Ground-state bootstrap of a circuit of five Josephson junctions on three islands

Superconducting islands 1, 2 and 3 and the ground, 0, are joined by the junctions 1–2 (area 0.75), 1–3, 2–0, 2–3 and 3–0 (area 0.5, two pairs at a time). A junction of the default area, 1, has capacitance C and Josephson energy 0.5, in units of e²/2C. H = 4nᵀc⁻¹n + V, where c is the capacitance matrix in units of C, nⱼ = −i ∂/∂φⱼ counts Cooper pairs, with no cut-off, and
  V = −0.5 cos φ₂ − 0.5 cos(φ₁ − φ₃) − 0.375 cos(φ₁ − φ₂) − 0.5 cos(φ₂ − φ₃) − 0.25 cos 2φ₃.
Bound the ground energy E₀ on both sides.

Bounds, including derived ones, are rounded outwards (lower ones down, upper ones up). Gaps and growth factors come from the printed numbers.

Here c = [1.75, −0.75, −1; −0.75, 2.75, −1; −1, −1, 2.5], so the charging energy is (188n₁² + 184n₁n₂ + 224n₁n₃ + 108n₂² + 160n₂n₃ + 136n₃²)/37. The ground state is invariant under (φ₁, φ₂, φ₃) → (−φ₁, −φ₂, −φ₃). For an angle θ, write i[H, θ] = 2κm with [θ, m] = i, and V′ = i[m, V]. The stationarity of m sin tθ is the recursion 2κt⟨m cos tθ m⟩ = ⟨V′ sin tθ⟩ − ½κt³⟨cos tθ⟩. For instance, at t = 1:
  θ = φ₁ − φ₃: κ = 100/37, m = 0.76n₁ + 0.12n₂ − 0.24n₃, V′ = 0.06 sin φ₂ + 0.5 sin(φ₁ − φ₃) + 0.24 sin(φ₁ − φ₂) + 0.18 sin(φ₂ − φ₃) − 0.12 sin 2φ₃
    ⟨m cos θ m⟩ = (925 + 222⟨cos(φ₁ + φ₃)⟩ − 5000⟨cos(φ₁ − φ₃)⟩ + 333⟨cos(φ₁ − φ₂)⟩ + 444⟨cos(φ₂ − φ₃)⟩ − 111⟨cos(φ₁ + φ₂ − φ₃)⟩ + 111⟨cos(φ₁ − φ₂ − φ₃)⟩ − 925⟨cos(2φ₁ − 2φ₃)⟩ − 444⟨cos(2φ₁ − φ₂ − φ₃)⟩ − 333⟨cos(φ₁ + φ₂ − 2φ₃)⟩ − 222⟨cos(φ₁ − 3φ₃)⟩)/20000
  θ = φ₁ − φ₂: κ = 112/37, m = (6n₁ − n₂ + 2n₃)/7, V′ = (−4 sin φ₂ + 16 sin(φ₁ − φ₃) + 21 sin(φ₁ − φ₂) − 12 sin(φ₂ − φ₃) + 8 sin 2φ₃)/56
    ⟨m cos θ m⟩ = (777 + 148⟨cos φ₁⟩ + 444⟨cos(φ₁ − φ₃)⟩ − 6272⟨cos(φ₁ − φ₂)⟩ + 592⟨cos(φ₂ − φ₃)⟩ − 148⟨cos(φ₁ − 2φ₂)⟩ − 592⟨cos(2φ₁ − φ₂ − φ₃)⟩ − 777⟨cos(2φ₁ − 2φ₂)⟩ − 296⟨cos(φ₁ − φ₂ + 2φ₃)⟩ + 296⟨cos(φ₁ − φ₂ − 2φ₃)⟩ − 444⟨cos(φ₁ − 2φ₂ + φ₃)⟩)/25088

For a real periodic F, H is the local energy ε = (H exp F)/exp F plus a positive form in the operators ∂ⱼ − ∂ⱼF. Take
  F = 0.15 cos φ₂ + 0.17 cos(φ₁ − φ₃) + 0.12 cos(φ₁ − φ₂) + 0.2 cos(φ₂ − φ₃) + 0.02 cos 2φ₃
  ∂₁F = −0.17 sin(φ₁ − φ₃) − 0.12 sin(φ₁ − φ₂)
  ∂₂F = −0.15 sin φ₂ + 0.12 sin(φ₁ − φ₂) − 0.2 sin(φ₂ − φ₃)
  ∂₃F = 0.17 sin(φ₁ − φ₃) + 0.2 sin(φ₂ − φ₃) − 0.04 sin 2φ₃
  ε = (−26276 − 1440 cos φ₁ − 11500 cos φ₂ − 4200 cos φ₃ − 816 cos(φ₁ + φ₃) − 13260 cos(φ₁ − φ₃) − 8295 cos(φ₁ − φ₂) + 6075 cos 2φ₂ − 2240 cos(φ₂ + φ₃) − 15028 cos(φ₂ − φ₃) + 8150 cos 2φ₃ + 1530 cos(φ₁ + φ₂ − φ₃) − 1530 cos(φ₁ − φ₂ − φ₃) + 1440 cos(φ₁ − 2φ₂) + 4200 cos(2φ₂ − φ₃) + 2400 cos(φ₂ + 2φ₃) − 2400 cos(φ₂ − 2φ₃) + 7225 cos(2φ₁ − 2φ₃) + 6528 cos(2φ₁ − φ₂ − φ₃) + 4032 cos(2φ₁ − 2φ₂) + 6120 cos(φ₁ + φ₂ − 2φ₃) + 816 cos(φ₁ − 3φ₃) + 768 cos(φ₁ − φ₂ + 2φ₃) − 768 cos(φ₁ − φ₂ − 2φ₃) + 5760 cos(φ₁ − 2φ₂ + φ₃) + 8400 cos(2φ₂ − 2φ₃) + 2240 cos(φ₂ − 3φ₃) + 544 cos 4φ₃)/185000
A sum of squares proves ε ≥ −0.41, so E₀ ≥ −0.41.

At level L, an operator O combines products of up to L of V's exponentials, and of up to L − 1 with one nⱼ. Every state has ⟨O†O⟩ ≥ 0, and the ground state is stationary and has ⟨O†[H, O]⟩ ≥ 0 too. The least and greatest ⟨H⟩ that they allow bound E₀, by exactly checked semidefinite duals. The gap is from the lower bound to the best trial energy, relative to the energy gained from V, −E₀ ≈ 0.187.

L | operators | lower, from ⟨O†O⟩ alone | lower | upper | gap | seconds
1 | 14 | −0.385 | −0.221 | none | 0.18 | 0.1
2 | 88 | −0.1893 | −0.186722 | 1.709 | 3.5×10⁻⁴ | 45

Trial states give E₀ ≤ −0.046 (a product state) and E₀ ≤ −0.186657 (all |nⱼ| ≤ 9). The bootstrap's upper bound can't pass about 0.74, the ground energy with n shifted by (0.5, 0, 0), whose commutators are the same. With constraints left out at level 2:

restriction | lower | distance from the best trial energy grows by
only multiples of one term's angle | −0.18742 | ×12
no new operator uses φ₁ − φ₃ | −0.1927 | ×93
no new operator uses φ₁ − φ₂ | −0.1906 | ×61

The constraints bound other means too. The last two columns are uncertified.

mean of | certified at level 2, with ⟨H⟩ ≤ the trial energy | an optimum of ⟨O†O⟩ ≥ 0 at level 1 | product state
cos(φ₁ − φ₂) | [0.1715, 0.1752] | 0.32 | 0.0027
cos(φ₁ − φ₃) | [0.2153, 0.2191] | 0.37 | 0.00042
cos φ₂ | [0.1673, 0.1699] | 0.33 | 0.17
cos(φ₂ − φ₃) | [0.2467, 0.2512] | 0.41 | 0.0047

O = 0.1 sin φ₂ − 0.2 sin(φ₁ − φ₃) + 0.1 sin(φ₁ − φ₂) − sin(φ₂ − φ₃) has zero mean, ⟨O[H, O]⟩ ≤ 1.306 and ⟨O²⟩ ≥ 0.556, so E₁ − E₀ ≤ 2.349 (diagonalization gives 2.262). Second-order perturbation theory gives −0.1695, which is provably too high.